Exactly solvable pieces for the SU(4) Heisenberg model on the J₁–J₂ pyrochlore lattice, J = (1, 3/4)

SU(4) spins, each with four colours, sit on the infinite J₁–J₂ pyrochlore lattice. Its 3D cell has four sites (A1 to A4), and A2(0,0,1) is A2 shifted by (0,0,1) cells. Each cell's 36 bonds form two symmetry classes:
class 1, J₁ = 1: A1–A2, A1–A2(0,0,1), A1–A3, A1–A3(1,0,0), A1–A4, A1–A4(0,1,0), A2–A3(1,0,0), A2–A3(0,0,−1), A2–A4(0,1,0), A2–A4(0,0,−1), A3–A4, A3–A4(−1,1,0) (first neighbours, making a connected net)
class 2, J₂ = 3/4: A1–A2(−1,0,0), A1–A2(0,−1,0), A1–A2(1,0,1), A1–A2(0,1,1), A1–A3(0,1,0), A1–A3(0,0,−1), A1–A3(1,−1,0), A1–A3(1,0,1), A1–A4(1,0,0), A1–A4(0,0,−1), A1–A4(−1,1,0), A1–A4(0,1,1), A2–A3, A2–A3(0,1,0), A2–A3(1,0,−1), A2–A3(1,−1,−1), A2–A4, A2–A4(1,0,0), A2–A4(0,1,−1), A2–A4(−1,1,−1), A3–A4(−1,0,0), A3–A4(0,1,0), A3–A4(−1,0,−1), A3–A4(0,1,1) (second neighbours, making a connected net)
H = Σ J Pᵢⱼ counts each bond once, and Pᵢⱼ swaps two sites' colours. Bound the ground-state energy per site, e.

Decimal bounds are rounded outwards (lower ones down, upper ones up). Gaps and percentages come from the printed numbers.

Let pₖ be the mean of ⟨P⟩ over class k. The classes have 3 and 6 bonds per site, so e = 3p₁ + (9/2)p₂. An operator inequality on a small piece, averaged over its symmetry copies, constrains p₁ and p₂ in any state. Minimizing e under such constraints gives a lower bound. A piece's sites are numbered as listed. The sum C of all swaps within a set equals Σ (column − row) over the boxes of its Young diagram, which has at most four rows, and subsets' diagrams combine by the Littlewood–Richardson rule. Diagrams are given by row lengths, in the order of the C terms.

Single bonds allow −1 ≤ p₁, p₂ ≤ 1, so e ≥ −15/2, with the optimum p = (−1, −1).

Stars.
(a) On the six-arm star {A1, A2, A3, A4, A2(0,0,1), A3(1,0,0), A4(0,1,0)}, P₁₂+P₁₃+P₁₄+P₁₅+P₁₆+P₁₇ = C(1…7) − C(2…7) has minimum −3, at [2³,1] [2³] (C = −6, −3), [3,2,1,1] [3,2,1] (C = −3, 0) and [4,1³] [4,1,1] (C = 0, 3), and next −2. Its six bonds of class 1 give 6p₁ ≥ −3, which the last optimum's −6 violates.
(b) On the 18-arm star {A1, A2, A3, A4, A2(−1,0,0), A2(0,−1,0), A2(0,0,1), A3(1,0,0), A3(0,1,0), A3(0,0,−1), A4(1,0,0), A4(0,1,0), A4(0,0,−1), A2(1,0,1), A2(0,1,1), A3(1,−1,0), A3(1,0,1), A4(−1,1,0), A4(0,1,1)}, the sum of the 18 swaps = C(1…19) − C(2…19) has minimum −3, at [6³,1] [6³] (C = 24, 27), [7,6,5,1] [7,6,5] (C = 27, 30), [7,7,4,1] [7,7,4] (C = 30, 33) and others, and next −2. Its six class-1 and twelve class-2 bonds give 6p₁ + 12p₂ ≥ −3, which the last optimum's −18 violates.
By (a) and (b), e = (1/8)(6p₁) + (3/8)(6p₁ + 12p₂) ≥ −3/8 − 9/8 = −3/2, now at p = (−1/2, 0).

Simplices gain nothing, as p = (−1/2, 0) still satisfies all 4 inequalities kept for these pieces, which aren't listed here.

Complete multipartite pieces.
(c) On the complete multipartite graph of 1 + 1 + 6 sites {A1, A2, A3, A4, A3(0,1,0), A3(0,0,−1), A4(1,0,0), A4(0,0,−1)}, the sum of the 13 swaps = C(1…8) − C(3…8) has minimum −5, at [2⁴] [2³] (C = −8, −3), [3,3,1,1] [3,3] (C = −2, 3), [4,2,1,1] [4,2] (C = 0, 5) and others, and next −4. Its five class-1 and eight class-2 bonds give 5p₁ + 8p₂ ≥ −5, which the last optimum's −5/2 satisfies.
They gain nothing, as p = (−1/2, 0) still satisfies all 16 inequalities kept for these pieces. The others aren't listed here.

Pieces with weighted inner bonds gain nothing, as p = (−1/2, 0) still satisfies all 142 inequalities kept for these pieces, which aren't listed here.

Trial states give upper bounds.
A group of n sites, antisymmetrized in n colours, has P = −1 inside. Between groups of n and m sites with s colours in common, ⟨P⟩ = s/(nm).
Colour {A1, A3, A2(0,0,1)} with 1,2,3 and {A4} with 4, and repeat in every cell. Then p₁ = (3 × (−1) + 6 × 0 + 3 × 1/3)/12 = −1/6 and p₂ = (12 × 0 + 12 × 1/3)/24 = 1/6, so e ≤ 1/4 = 0.25.
Colour {A1, A3, A4, A2(0,0,1)} with 1,2,3,4, and repeat in every cell. Then p₁ = (6 × (−1) + 6 × 1/4)/12 = −3/8 and p₂ = 1/4, so e ≤ 0.
Random colours have e = 15/8, and the second state gains 15/8 on that.

Each row keeps the pieces above it, except in the last column. Gaps run from the exact fractions above to the 0 of the second state, relative to that gain.
pieces added | inequalities kept for these pieces (the strongest for each left side) | e ≥ | gap | e ≥ from these and single bonds
single bonds | 4 | −7.5000 | 400% | −7.5000
stars | 4 | −1.5000 | 80% | −1.5000
simplices | 4 | −1.5000 | 80% | −7.5000
complete multipartite pieces | 16 | −1.5000 | 80% | −2.8750
pieces with weighted inner bonds | 142 | −1.5000 | 80% | −3.6137
The last column also rests on:
  8p₁ + 8p₂ ≥ −6, from equal weights on the complete bipartite graph of 2 + 8 sites {A1, A2, A3, A4, A3(1,0,0), A3(0,1,0), A3(0,0,−1), A4(1,0,0), A4(0,1,0), A4(0,0,−1)}
  p₁ + 10p₂ ≥ −7, from weights 2 (1–3, 1–4, 1–5, 2–3, 2–4, 2–5) and −1 (1–2) on the 5-site piece {A1, A2, A3, A3(0,1,0), A4(1,0,0)}
  15p₁ + 18p₂ ≥ −15, from weights 3 (1–4, 1–5, 1–6, 2–4, 2–5, 2–6, 3–4, 3–5, 3–6) and 2 (4–5, 4–6, 5–6) on the 6-site piece {A4, A4(1,0,0), A4(0,0,−1), A1, A2, A3(1,0,0)}
  for complete multipartite pieces, e = (1/2)(5p₁ + 8p₂) + (1/16)(8p₁ + 8p₂) ≥ −5/2 − 3/8 = −23/8
  for pieces with weighted inner bonds, e = (9/88)(p₁ + 10p₂) + (17/88)(15p₁ + 18p₂) ≥ −63/88 − 255/88 = −159/44
Of the inequalities kept in all rows together, 160 aren't printed above, as no bound in the table needs them.

So −1.5000 ≤ e ≤ 0.0000. The second state leaves slack 3/4 in (a) and 15/4 in (b). Multiplied by 1/8 and 3/8, that is 6% and 94% of the gap of 3/2. With e ≤ 0, single bonds and the lettered inequalities force p₁ ≥ −0.500; −0.750 ≤ p₂ ≤ 0.334.

Varying J₂ alone also uses:
  12p₂ ≥ −3, from equal weights on the twelve-arm star {A1, A2(−1,0,0), A2(0,−1,0), A3(0,1,0), A3(0,0,−1), A4(1,0,0), A4(0,0,−1), A2(1,0,1), A2(0,1,1), A3(1,−1,0), A3(1,0,1), A4(−1,1,0), A4(0,1,1)}
The bound is then a broken line:
J₂ | optimal p | e ≥
0 to 1 | (−1/2, 0) | −3/2
1 to 2 | (0, −1/4) | −(3/2)J₂